Bottom of the lowest band, from local energies, in a tetragonal lattice with space group P4₂/nnm

A particle in the infinite continuum has H = −∇² + V, where

V = 0.8 C₁ − 2.5 C₂
C₁ = sin x sin z − sin y sin z
C₂ = cos x cos y cos z

The coordinates are the phases bᵢ·r of the cell's reciprocal basis, so ∇² = ∂x² + ∂y² + 0.25∂z², with energies in units of ħ²b₁²/2m. Reciprocal vectors G = (h, j, l) have integer entries, and |G|² = h² + j² + 0.25l². Bound the least energy E₀, which is measured from V's mean.

Bounds are rounded outwards (lower ones down, upper ones up). Percentages come from the printed numbers.

Term by term V ≥ −(0.8×2 + 2.5×1) = −4.1, and subdividing the cell proves V ≥ v = −2.51. To improve on E₀ ≥ −2.51, write H = (∇ + ∇S)†·(∇ + ∇S) + ε, with S real and periodic. Here ε = V + ∇²S − |∇S|² is the local energy of exp(−S). The first term is nonnegative and annihilates exp(−S), so min ε ≤ E₀ ≤ max ε (Barta).

Build S from C₁ and C₂. Each symmetrized wave C below has −∇²C = tC, so its coefficient in ∇Cᵢ·∇Cⱼ is that in CᵢCⱼ times (tᵢ + tⱼ − t)/2.

wave | t | size at most
C₁ | 1.25 | 2
C₂ | 2.25 | 1
C₃ = cos 2z | 1 | 1
C₄ = sin x sin y | 2 | 1
C₅ = sin x sin y cos 2z | 3 | 1
C₆ = cos 2x + cos 2y | 4 | 2
C₇ = cos 2x cos 2z + cos 2y cos 2z | 5 | 2
C₈ = sin 2x cos y sin 2z − cos x sin 2y sin 2z | 6 | 2
C₉ = cos 2x cos 2y | 8 | 1
C₁₀ = cos 2x cos 2y cos 2z | 9 | 1

C₁² = 1/2 − (1/2) C₃ − C₄ + C₅ − (1/4) C₆ + (1/4) C₇, so |∇C₁|² = 5/8 − (3/8) C₃ − (1/4) C₄ − (1/4) C₅ + (3/16) C₆ − (5/16) C₇
C₁C₂ = (1/4) C₈, so ∇C₁·∇C₂ = −(5/16) C₈
C₂² = 1/8 + (1/8) C₃ + (1/8) C₆ + (1/8) C₇ + (1/8) C₉ + (1/8) C₁₀, so |∇C₂|² = 9/32 + (7/32) C₃ + (1/32) C₆ − (1/32) C₇ − (7/32) C₉ − (9/32) C₁₀

For S = s₁C₁ + s₂C₂, ε has mean −0.625 s₁² − 0.28125 s₂², and its terms include C₁ times 0.8 − 1.25 s₁ and C₂ times −2.5 − 2.25 s₂.

The coefficients 0.64 and −10/9 would make ∇²S cancel V. Tuned for a term-by-term estimate, S = 0.45 C₁ − 0.75 C₂ gives
ε = −0.284765625 + 0.2375 C₁ − 0.8125 C₂ − 0.047109375 C₃ + 0.050625 C₄ + 0.050625 C₅ − 0.055546875 C₆ + 0.080859375 C₇ − 0.2109375 C₈ + 0.123046875 C₉ + 0.158203125 C₁₀.
The waves add up to at most 2.4118 in size, so E₀ ≥ −2.697, which is no better than v.

Tuned for the true minimum, S = 0.33 C₁ − 0.8 C₂ gives
ε = −0.2480625 + 0.3875 C₁ − 0.7 C₂ − 0.0991625 C₃ + 0.027225 C₄ + 0.027225 C₅ − 0.04041875 C₆ + 0.05403125 C₇ − 0.165 C₈ + 0.14 C₉ + 0.18 C₁₀.
At (π/2, 3π/2, 3π/2), ε ≈ −0.775, and subdivision proves −0.854 ≤ ε ≤ 0.78 everywhere.

Since min ε is concave in S, it can be maximized numerically, and then proved by subdivision. The listed waves join S in order of their terms' sizes in the last ε above. The shortfall is measured from the upper end of −0.5245 ≤ E₀ ≤ −0.5244, which Ritz's method and a Schur complement give in 679 fully symmetric functions (the ground state is positive, so it has that symmetry).

waves in S | rounded coefficients of C₁, C₂ | E₀ ≥ | relative shortfall | time
C₁ and C₂ | 0.33, −0.80 | −0.854 | 63% | 0.1 s
+ C₈, C₁₀ | 0.43, −0.92 | −0.715 | 36% | 1.8 s
+ C₃, C₇, C₉ | 0.44, −0.96 | −0.639 | 22% | 0.5 s
+ C₄, C₅, C₆ | 0.45, −0.98 | −0.602 | 15% | 0.7 s
+ 10 more from the previous row's ε | 0.50, −1.0 | −0.555 | 5.8% | 1.1 s
+ 20 more from the previous row's ε | 0.53, −1.1 | −0.536 | 2.2% | 1.9 s

Second-order perturbation theory gives −0.8²×(1/2)/1.25 − 2.5²×(1/8)/2.25 ≈ −0.6032, which is provably too low, by about 15% of |E₀|.

Scale V by λ, and compare the first row's bound and relative shortfall with those of the Schur complement on the 5 functions of least t, which lowers λV among the rest to a floor proved afresh for each λ. Barta's bounds use the unrounded coefficients.

λ | E₀ at most | floor of λV | rounded coefficients in S | Barta | Schur
0.25 | −0.037273 | −0.626 | 0.14, −0.26 | −0.0785 (111%) | −0.037313 (0.11%)
1 | −0.5244 | −2.51 | 0.33, −0.80 | −0.854 (63%) | −0.565 (7.7%)
4 | −4.95 | −10.1 | 0.60, −1.9 | −5.92 (20%) | −8.49 (72%)
16 | −29.4 | −40.1 | 1.1, −4.1 | −31.0 (5.4%) | −45.2 (54%)

Barta's bound is the higher only at λ = 4 and 16.